Is there a complete gap above band 3 of a hexagonal lattice with plane group p3?

An atom in the infinite continuum has H = −∇² + V with

V = −2 [sin x − sin y − sin(x − y)] + [sin(3x − y) − sin(2x − 3y) − sin(x + 2y)].

The coordinates are the phases bᵢ·r of the cell's reciprocal basis, so ∇² = ∂x² + ∂x∂y + ∂y², with energies in units of ħ²b₁²/2m. Reciprocal vectors G = (h, j) have integer entries, and |G|² = h² + hj + j². Bound Δ = min E₄(k) − max E₃(k), over the whole Brillouin zone of the primitive cell.

Bounds are rounded outwards (lower ones down, upper ones up), and squared distances are rounded up. Percentages and bounds on Δ come from the printed numbers, unless marked “before rounding” or “by slope”.

Term by term V ≥ −(2×3 + 1×3) = −9, and subdividing the cell proves V ≥ v = −5.33. Treated as separate oscillators (uncertified), the wells give Δ ≈ 2.9.

well at (in units of π) | per primitive cell | V | curvatures κ | quanta √(2κ) | lowest level
(0.29, 1.28) | 3 | −5.33 | 7.83, 10.3 | 3.96, 4.54 | −1.08
(0.45, 0.04) | 3 | −2.27 | 6.04, 11.1 | 3.48, 4.71 | 1.83
(4/3, 2/3) | 1 | 2.60 | 6.50, 6.50 | 3.61, 3.61 | 6.21

Symmetry and time reversal leave 1/6 of the zone, a triangle with corners Γ = (0, 0), K′ = (2/3, −1/3) and K = (1/3, 1/3), where |k|² ≤ 1/3. Plane waves up to a cutoff give upper bounds. On the rest H(k) ≥ d(G) = (|G| − |k|max)² − 5.33. If every d exceeds 0.3, subtracting Σ V|G⟩⟨G|V/(d − 0.3) over them (Schur) gives a lower matrix, whose levels below 0.3 are lower bounds at every k. Where a coarse search puts the edges, the two matrices give:

G² up to | waves | least d | E₃ at Γ | E₄ at K′
3 | 13 | (√4 − 0.577)² − 5.33 ≈ −3.3 | ≤ −0.84, no lower bound | ≤ 0.64, no lower bound
4 | 19 | (√7 − 0.577)² − 5.33 ≈ −1.1 | ≤ −1.37, no lower bound | ≤ 0.47, no lower bound
13 | 55 | (√16 − 0.577)² − 5.33 ≈ 6.4 | [−1.567, −1.529] | [0.106, 0.131]
27 | 97 | (√28 − 0.577)² − 5.33 ≈ 16.9 | [−1.54508, −1.54457] | [0.1176, 0.1189]
49 | 187 | (√52 − 0.577)² − 5.33 ≈ 38.7 | [−1.54487, −1.54486] | [0.11795, 0.11797]

With 187 waves, the symmetry points and corners show that Δ ≤ 0.12 + 1.55 = 1.67:

k | levels for V = 0 | lower bands, roughly | E₃ | E₄
Γ | 0, 1 (×6) | −2.8, −1.5 | [−1.55, −1.54] | [0.24, 0.25]
M = (1/2, 0) | 1/4 (×2), 3/4 (×2) | −2.8, −1.6 | [−1.55, −1.54] | [0.11, 0.12]
K′ | 1/3 (×3), 4/3 (×3) | −2.8, −1.6 | [−1.55, −1.54] | [0.11, 0.12]

In between, use that H(k) − |k|² is affine in k. Cut the domain into six cells and freeze the three lowest states of each centre. Their top Ritz value is at least E₃ and convex in k, so the corners prove E₃ ≤ −1.48:

corners | top Ritz value there
Γ, (1/3, −1/6), (1/6, 1/6) | −1.49, −1.49, −1.49
(1/6, 1/6), (1/3, −1/6), (1/3, 1/12) | −1.51, −1.48, −1.53
(1/6, 1/6), (1/3, 1/12), K | −1.51, −1.52, −1.49
(1/3, −1/6), (1/2, 0), (1/3, 1/12) | −1.49, −1.52, −1.52
(1/3, −1/6), K′, (1/2, 0) | −1.49, −1.49, −1.49
(1/3, 1/12), (1/2, 0), K | −1.53, −1.51, −1.49

For E₄, cut the domain afresh, and in each cell add to the lower matrix a large multiple of the projector on the centre's three lowest states. That has rank three, so the least eigenvalue μ is still at most E₄. For any point c, μ − |k − c|² is concave in k, so its least value at the corners bounds the whole cell. With rounded entries this gives E₄ ≥ 0.06:

corners | μ there | c | squared distance to c | least difference
Γ, (1/3, −1/6), (1/6, 1/6) | 0.20, 0.12, 0.11 | (0.24, 0.02) | 0.07, 0.03, 0.02 | 0.09
(1/6, 1/6), (1/3, −1/6), (1/3, 1/12) | 0.12, 0.11, 0.11 | (0.29, −0.02) | 0.03, 0.02, 0.02 | 0.09
(1/6, 1/6), (1/3, 1/12), K | 0.12, 0.11, 0.09 | (0.29, 0.27) | 0.04, 0.03, 0.01 | 0.08
(1/3, −1/6), (1/2, 0), (1/3, 1/12) | 0.11, 0.11, 0.11 | (0.42, −0.08) | 0.03, 0.02, 0.03 | 0.08
(1/3, −1/6), K′, (1/2, 0) | 0.11, 0.09, 0.09 | (0.54, −0.17) | 0.05, 0.03, 0.03 | 0.06
(1/3, 1/12), (1/2, 0), K | 0.11, 0.10, 0.09 | (0.41, 0.19) | 0.03, 0.03, 0.02 | 0.07

Conversely, E₃ ≥ −1.544869 at Γ and E₄ ≤ 0.117962 at K, so Δ ≤ 1.662831. The slack is the distance to that, as a share of its size. Now bisect the worst cell repeatedly, each half keeping its parent's bound if that is better. Here the corner values and distances aren't rounded. For comparison, the last column uses only that √(E + 5.33) has slope at most 1 in k, with at least as many cells.

cells | max E₃ ≤ | min E₄ ≥ | Δ ≥ | slack | time | Δ ≥, by slope
1 + 1 | −1.33 | −0.06 | 1.27 | 24% | 49 ms | −1.18
6 + 6 | −1.48 | 0.07 | 1.55 | 6.8% | 0.3 s | 0.18
24 + 24 | −1.530 | 0.107 | 1.637 | 1.6% | 1.5 s | 0.92
100 + 100 | −1.5418 | 0.1167 | 1.6585 | 0.26% | 8.6 s | 1.29
400 + 400 | −1.544796 | 0.117957 | 1.662753 | 0.0047% | 41 s | 1.47

So 1.662753 ≤ Δ ≤ 1.662831, and the gap is complete. Before rounding, the cutoff's uncertainty in the two levels behind the upper bound makes up 4.9% of this interval. Discarding the cells whose bounds rule them out puts the minimum within 0.028 of K, up to symmetry. The oscillator estimate is about 1.7 times the gap.

The same proof at other depths gives:

V scaled by | max E₃ | min E₄ | Δ
0.25 | [0.62, 0.63] | [0.66, 0.67] | [0.03, 0.05]
0.5 | [0.03, 0.04] | [0.53, 0.54] | [0.49, 0.51]
0.75 | [−0.71, −0.70] | [0.41, 0.42] | [1.11, 1.13]
1 | [−1.544869, −1.544796] | [0.117957, 0.117962] | [1.662753, 1.662831]